26 free fermions in a floor plan of ten rectangles

· A B C
D E F ·
G H I J

The lettered columns are 1, 2, 1 and 2 wide, and the rows, from the top, 1, 3 and 1 high. Spinless fermions fill the lowest 26 levels λₙ of the continuum −∇² in their union, which has hard walls. Bound each level and the total energy. Which particle numbers close a shell?

Bounds, including those on the gaps between levels, are rounded outwards (lower ones down, upper ones up). Gaps and percentages come from the printed bounds.

With area 23, the Li–Yau bound on the sum is 2π×26²/23 ≥ 184.6. Cutting the region into rectangles, and freeing each side that isn't entirely wall, lowers every level. A rectangle's levels are π² times the sum of (half-waves/length)² along x and y:

piece | size | hard on | levels/π²
AB | 3×1 | left, top | (1/6)² + (1/2)² = 5/18; (1/2)² + (1/2)² = 1/2; (5/6)² + (1/2)² = 17/18; too high: (7/6)² + (1/2)² = 29/18
C, J | 2×1 | right, bottom, top | (1/4)² + 1 = 17/16; (3/4)² + 1 = 25/16; too high: (5/4)² + 1 = 41/16
DEFGHI | 4×4 | left, bottom | (1/8)² + (1/8)² = 1/32; (1/8)² + (3/8)² = 5/32; (3/8)² + (1/8)² = 5/32; (3/8)² + (3/8)² = 9/32; (1/8)² + (5/8)² = 13/32; (5/8)² + (1/8)² = 13/32; (3/8)² + (5/8)² = 17/32; (5/8)² + (3/8)² = 17/32; (1/8)² + (7/8)² = 25/32; (5/8)² + (5/8)² = 25/32; (7/8)² + (1/8)² = 25/32; (3/8)² + (7/8)² = 29/32; (7/8)² + (3/8)² = 29/32; (5/8)² + (7/8)² = 37/32; (7/8)² + (5/8)² = 37/32; (1/8)² + (9/8)² = 41/32; (9/8)² + (1/8)² = 41/32; (3/8)² + (9/8)² = 45/32; (9/8)² + (3/8)² = 45/32; (7/8)² + (7/8)² = 49/32; too high: (5/8)² + (9/8)² = 53/32

Hard partitions raise every level:

piece | size | levels/π²
ABC | 5×1 | (1/5)² + 1 = 26/25; (2/5)² + 1 = 29/25; (3/5)² + 1 = 34/25; (4/5)² + 1 = 41/25; 1 + 1 = 2; too high: (6/5)² + 1 = 61/25
DEFGHI | 4×4 | (1/4)² + (1/4)² = 1/8; (1/4)² + (1/2)² = 5/16; (1/2)² + (1/4)² = 5/16; (1/2)² + (1/2)² = 1/2; (1/4)² + (3/4)² = 5/8; (3/4)² + (1/4)² = 5/8; (1/2)² + (3/4)² = 13/16; (3/4)² + (1/2)² = 13/16; (1/4)² + 1 = 17/16; 1 + (1/4)² = 17/16; (3/4)² + (3/4)² = 9/8; (1/2)² + 1 = 5/4; 1 + (1/2)² = 5/4; (3/4)² + 1 = 25/16; 1 + (3/4)² = 25/16; (1/4)² + (5/4)² = 13/8; (5/4)² + (1/4)² = 13/8; (1/2)² + (5/4)² = 29/16; (5/4)² + (1/2)² = 29/16; 1 + 1 = 2; too high: (3/4)² + (5/4)² = 17/8
J | 2×1 | (1/2)² + 1 = 5/4; 1 + 1 = 2; too high: (3/2)² + 1 = 13/4

Crouzeix–Raviart levels μₙ on triangles of diameter at most h give 1/λₙ ≤ 1/μₙ + (0.1893h)² (Liu). This proves λ₃₂ ≥ 22, which lets the Lehmann–Goerisch method turn 31 piecewise polynomial Ritz functions into lower bounds. Level by level, there are four lower bounds and two upper ones:

n | ≥ cut | ≥ enclosing 6×5 box | ≥ Liu | ≥ Lehmann | ≤ Ritz | ≤ partitioned
1 | 0.30 | 0.66 | 1.06 | 1.07044 | 1.07045 | 1.24
2 | 1.54 | 1.49 | 2.31 | 2.32391 | 2.32392 | 3.09
3 | 1.54 | 1.85 | 2.96 | 2.98232 | 2.98234 | 3.09
4 | 2.74 | 2.67 | 4.07 | 4.08977 | 4.08978 | 4.94
5 | 2.77 | 2.86 | 4.64 | 4.67910 | 4.67912 | 6.17
6 | 4.00 | 3.82 | 5.81 | 5.85690 | 5.85692 | 6.17
7 | 4.00 | 4.04 | 6.36 | 6.41658 | 6.41660 | 8.02
8 | 4.93 | 4.64 | 7.03 | 7.08921 | 7.08922 | 8.02
9 | 5.24 | 4.78 | 7.55 | 7.63722 | 7.63726 | 10.27
10 | 5.24 | 5.96 | 8.55 | 8.64465 | 8.64469 | 10.49
11 | 7.71 | 6.02 | 9.79 | 9.92435 | 9.92442 | 10.49
12 | 7.71 | 6.59 | 10.30 | 10.43301 | 10.43306 | 11.11
13 | 7.71 | 7.24 | 10.43 | 10.55938 | 10.55942 | 11.45
14 | 8.94 | 7.41 | 10.71 | 10.83055 | 10.83061 | 12.34
15 | 8.94 | 7.93 | 11.24 | 11.37679 | 11.37684 | 12.34
16 | 9.32 | 8.43 | 11.89 | 12.03774 | 12.03779 | 12.34
17 | 10.48 | 8.78 | 12.25 | 12.41072 | 12.41079 | 13.43
18 | 10.48 | 10.14 | 13.07 | 13.24079 | 13.24099 | 15.43
19 | 11.41 | 10.26 | 14.23 | 14.44658 | 14.44678 | 15.43
20 | 11.41 | 10.40 | 14.51 | 14.73991 | 14.74016 | 16.04
21 | 12.64 | 10.70 | 14.85 | 15.08343 | 15.08371 | 16.04
22 | 12.64 | 10.96 | 15.60 | 15.85320 | 15.85366 | 16.19
23 | 13.87 | 11.44 | 16.29 | 16.55414 | 16.55494 | 17.89
24 | 13.87 | 12.33 | 16.63 | 16.94638 | 16.94745 | 17.89
25 | 15.11 | 13.17 | 16.95 | 17.22090 | 17.22200 | 19.74
26 | 15.42 | 13.42 | 17.68 | 17.98621 | 17.98810 | 19.74

Below, bracketing sums the cut and partitioned columns, and the finer Liu row and the last row sum theirs. The other rows are separate runs. Rows with a polynomial degree use Lehmann–Goerisch and Ritz, on meshes that are plain or graded towards the re-entrant corners. Liu's totals are compared with the last upper bound.

method | size | total ≥ | total ≤ | gap/upper | time
bracketing | 4 and 3 pieces | 209 | 300 | 30% | –
Liu, h = 0.56 | 548 edges | 224.4 | – | 17% | 0.1 s
Liu, h = 0.14 | 9104 edges | 266.7 | – | 1.4% | 2.3 s
degree 2 | 165 functions | no bound, as Ritz value 31 is 24.59 | 288.5 | – | 20 ms
degree 3 | 391 functions | 255 | 272 | 6.3% | 70 ms
degree 3, graded | 733 functions | 261 | 272 | 4.0% | 0.1 s
degree 5, graded | 3071 functions | 270.4341 | 270.4411 | 0.0026% | 0.5 s

With λ₂₇ ≥ 19.55066, the lower bounds' mean spacing is 0.711. The widest proved gaps follow 26 particles (at least 1.56, or 2.2 spacings), ten particles (at least 1.27, or 1.8 spacings) and one particle (at least 1.25, or 1.8 spacings). Even the narrowest, after twelve particles, is at least 0.12, so all 26 levels are simple.